Model of an ion on its carrier and first blue sideband with a Kerr term: lowest level of a sector

A doublet (σz = ±1, σ₊ = σ₋† = |↑⟩⟨↓|) couples to an untruncated oscillator a. In units of a's quantum,
H = a†a + 2.5σz + 0.05a†²a² + 0.5(σ₊ + σ₋) + 0.6(a†σ₊ + aσ₋).
Enclose the lowest energy E among the states that H connects to |0,↑⟩ (no quanta).

Bounds are rounded outwards (lower ones down, upper ones up). Gaps, misses and percentage errors come from the printed numbers.

aσ₋ annihilates |0,↑⟩, and σ₋ and a†σ₊ alternately generate |0,↑⟩, |0,↓⟩, |1,↑⟩, |1,↓⟩, |2,↑⟩, …. In this chain d(n) = ⟨n|H|n⟩ and β(n) = ⟨n−1|H|n⟩², counting sites from 0.
|j,↑⟩: d(2j) = 0.05j² + 0.95j + 2.5, β(2j) = 0.36j.
|j,↓⟩: d(2j+1) = 0.05j² + 0.95j − 2.5, β(2j+1) = 0.25.
Thus d = 2.5, −2.5, 3.5, −1.5, 4.6, −0.4, 5.8, 0.8, … and β = 0, 0.25, 0.36, 0.25, 0.72, 0.25, 1.08, 0.25, ….

For any weight q > 0, a link can lower the energy by at most qψ(n)² + (β/q)ψ(n−1)², by a completed square. So H ≥ diag R, with R(n) = d(n) − q(n) − β(n+1)/q(n+1) and q(0) = 0. The weights q(2j) = 1.6j and q(2j+1) = 0.08 give
R(2j) = 0.05j² + 0.95j + 2.5 − 1.6j − 3.125 = 0.05j² − 0.65j − 0.625,
R(2j+1) = 0.05j² + 0.95j − 2.5 − 0.08 − 0.225 = 0.05j² + 0.95j − 2.805.
So R = −0.625, −2.805, −1.225, −1.805, −1.725, … and E ≥ R(1) = −2.805.

Now keep sites 0 to 4 exact. For the tail, q(2j) = 1.6j and q(2j+1) = 0.8 give
R(2j) = 0.05j² + 0.95j + 2.5 − 1.6j − 0.3125 = 0.05j² − 0.65j + 2.1875,
R(2j+1) = 0.05j² + 0.95j − 2.5 − 0.8 − 0.225 = 0.05j² + 0.95j − 3.525.
Beyond site 4, R(n) ≥ R(5) = −1.425 ≥ x = −2.6105, so there the pivots of H − x, eliminated inwards by p(n) = d(n) − x − β(n+1)/p(n+1), are at least q(n). From q(5) = 0.8, rounding down:
p(4): 7.2105 − 0.25/0.8 → 6.898
p(3): 1.1105 − 0.72/6.898 → 1.0061
p(2): 6.1105 − 0.25/1.0061 → 5.862
p(1): 0.1105 − 0.36/5.862 → 0.049
p(0): 5.1105 − 0.25/0.049 → 0.0084
All are positive, so E ≥ −2.6105. The state ψ = (20, −200, 20, −10, 1) has Σψ² = 40901 and Σdψ² = 1000 − 100000 + 1400 − 150 + 4.6 = −97745.4, and the links subtract 2(4000√0.25 + 4000√0.36 + 200√0.25 + 10√0.72) ≥ 9016.9, so ⟨H⟩ ≤ (−97745.4 − 9016.9)/40901 ≤ −2.6102.

The coupling lowers the level by S = d(1) − E ≈ 0.110. Each row is a separate certificate, whose pivots keep more digits than the worked ones.
last site kept | lower (pivots) | upper (chain cut there) | gap/S | time
1 | −2.78 | −2.54 | 2.2 | 3 ms
2 | −2.6110 | −2.6078 | 0.029 | 3 ms
3 | −2.61069 | −2.61009 | 0.0055 | 3 ms
4 | −2.610335 | −2.610323 | 1.1e-4 | 3 ms
5 | −2.61032797 | −2.61032750 | 4.3e-6 | 4 ms
6 | −2.610327764 | −2.610327753 | 1.0e-7 | 3 ms

The bound −2.805 misses by 177% of S, of which 20% is ⟨R⟩ − R(1) and 80% the dropped squares. Uncertified, ⟨a†a⟩ ≈ 0.0128 and ⟨σz⟩ ≈ −0.961.

Second-order perturbation theory about site 1 gives −2.5 − 0.25/5 − 0.36/6 ≈ −2.61000, which is too high by 0.30% of S.

With the couplings scaled by λ, new round weights, and the miss and S taken from each row's upper bound:
λ | bound from the least R | E | its miss/S
0.25 | −2.52000 | [−2.50688, −2.50687] | 191%
0.5 | −2.5800 | [−2.5276, −2.5275] | 191%
1.5 | −3.190 | [−2.750, −2.749] | 177%
2 | −3.650 | [−2.947, −2.946] | 158%
3 | −4.90 | [−3.53, −3.52] | 135%